Stability against breakup of a biexciton with hole mass 20 and electron mass 1 in a plane

Four point charges move in a continuous plane, with H = Σ pᵢ²/2mᵢ + Σᵢ<ⱼ qᵢqⱼ/rᵢⱼ and ħ = 1. Particles 1 to 4 have charges +1, +1, −1, −1 and masses 20, 20, 1, 1. E is the bottom of the spectrum, at zero total momentum, with identical particles symmetric in space. Labels such as 13 name groups of particles. Is there a bound state, and by how much?

All bounds are rounded outwards (lower ones down, upper ones up), with T and the required −V rounded up. Percentages come from the printed numbers and, except the first trial function's, are rounded down.

By the HVZ theorem the continuum starts at the lowest breakup into two fragments. A trial energy proves binding only against lower bounds on those. A fragment with no attraction counts as 0, and a pair with attraction −g/r and ν = 1/mᵢ + 1/mⱼ has −2g²/ν. Triples are bounded below by a verified local energy (Barta) or by their pairs. Upper bounds come from Gaussians or from their own breakups. Rounded outwards:
13, 14, 23, 24: g = 1, ν = 1.05, energy [−1.9048, −1.9047]
123, 124: [−2.4006, −2.3896], at least 25% below its pair 13
134, 234: [−2.1427, −2.1292], at least 11% below its pair 13

The breakups, up to symmetry, are:
fragments | their charges | energy
13 + 24 | 0, 0 | [−3.8096, −3.8094]
123 + 4 | +1, −1 | [−2.4006, −2.3896]
134 + 2 | −1, +1 | [−2.1427, −2.1292]
12 + 34 | +2, −2 | 0
The lowest is 13 + 24.

A first trial function is exp(−Σ aᵢⱼrᵢⱼ²), with a₁₃ = a₁₄ = a₂₃ = a₂₄ = 0.61 and the rest zero. Its kinetic energy is Σaν ≈ (4 × 0.61 × 1.05) ≈ 2.56. Each ⟨1/r⟩ is √(2π/Ω), where Ω is the pair's resistance in a network of conductances aᵢⱼ: Ω₁₂ = 1.639, Ω₁₃ = Ω₁₄ = Ω₂₃ = Ω₂₄ = 1.230, Ω₃₄ = 1.639. The potential energy is 1.958 − 4 × 2.260 + 1.958 ≈ −5.12. The total, about −2.56, is 33% short of −3.8096.

Sums of such Gaussians, symmetrized and with every aᵢⱼ locally optimized as a random search adds terms, under a growing cap on their widths, give in ball arithmetic the upper bounds U. Margins are relative, and rounded down.
Gaussians | U | margin below −3.8096 | seconds
1 | −3.55 | −6.82% | 0.02
3 | −4.30 | 12.8% | 0.06
8 | −4.50 | 18.1% | 0.2
20 | −4.5513 | 19.4% | 0.8
60 | −4.5579 | 19.6% | 2.3
200 | −4.5583 | 19.6% | 8.5

U first passes −3.8096 with three Gaussians. The system is bound, by at least 0.748. A separate splitting of H into triples gives E ≥ −5.754, so the binding energy is at most 1.95.

In the last trial state (⟨1/r⟩ is rounded so as to raise the energy, and ⟨r⟩ is uncertified):
pairs | qᵢqⱼ | ⟨1/r⟩ | ⟨r⟩ | ⟨r⟩ of the pair alone
12 | +1 | 2.0497 | 0.590 | –
13, 14, 23, 24 | −1 | 3.2723 | 0.586 | 0.525
34 | +1 | 1.9230 | 0.815 | –
Its potential energy is thus V ≤ −9.1165, and its kinetic energy is found to be T ≤ 3.9769/m₁ + 3.9769/m₂ + 2.0804/m₃ + 2.0804/m₄. For other masses the same state, best dilated, gives E ≤ −V²/(4T). That proves binding if it's below each breakup whose fragments don't have opposite charges, since a 1/r tail binds any that do. For example:
change | T | E ≤ | those breakups ≥ | verdict
m₁ × 0.8 | 4.6083 | −4.508 | −3.788 (13 + 24) | bound
m₁ × 1.25 | 4.5188 | −4.598 | −3.828 (13 + 24) | bound
m₃ × 0.8 | 5.0786 | −4.091 | −3.444 (13 + 24) | bound
m₃ × 1.25 | 4.1425 | −5.015 | −4.258 (13 + 24) | bound
m₁ and m₂ × 0.8 | 4.6580 | −4.460 | −3.765 (13 + 24) | bound
m₁ and m₂ × 1.25 | 4.4790 | −4.638 | −3.847 (13 + 24) | bound
m₃ and m₄ × 0.8 | 5.5987 | −3.711 | −3.077 (13 + 24) | bound
m₃ and m₄ × 1.25 | 3.7264 | −5.575 | −4.706 (13 + 24) | bound
At the original masses it's enough that −V ≥ 8.3346 > √(4 × 4.5585 × 3.8096). The repulsions add up to at most 3.973 and can only raise thresholds, so they could all be 19% stronger.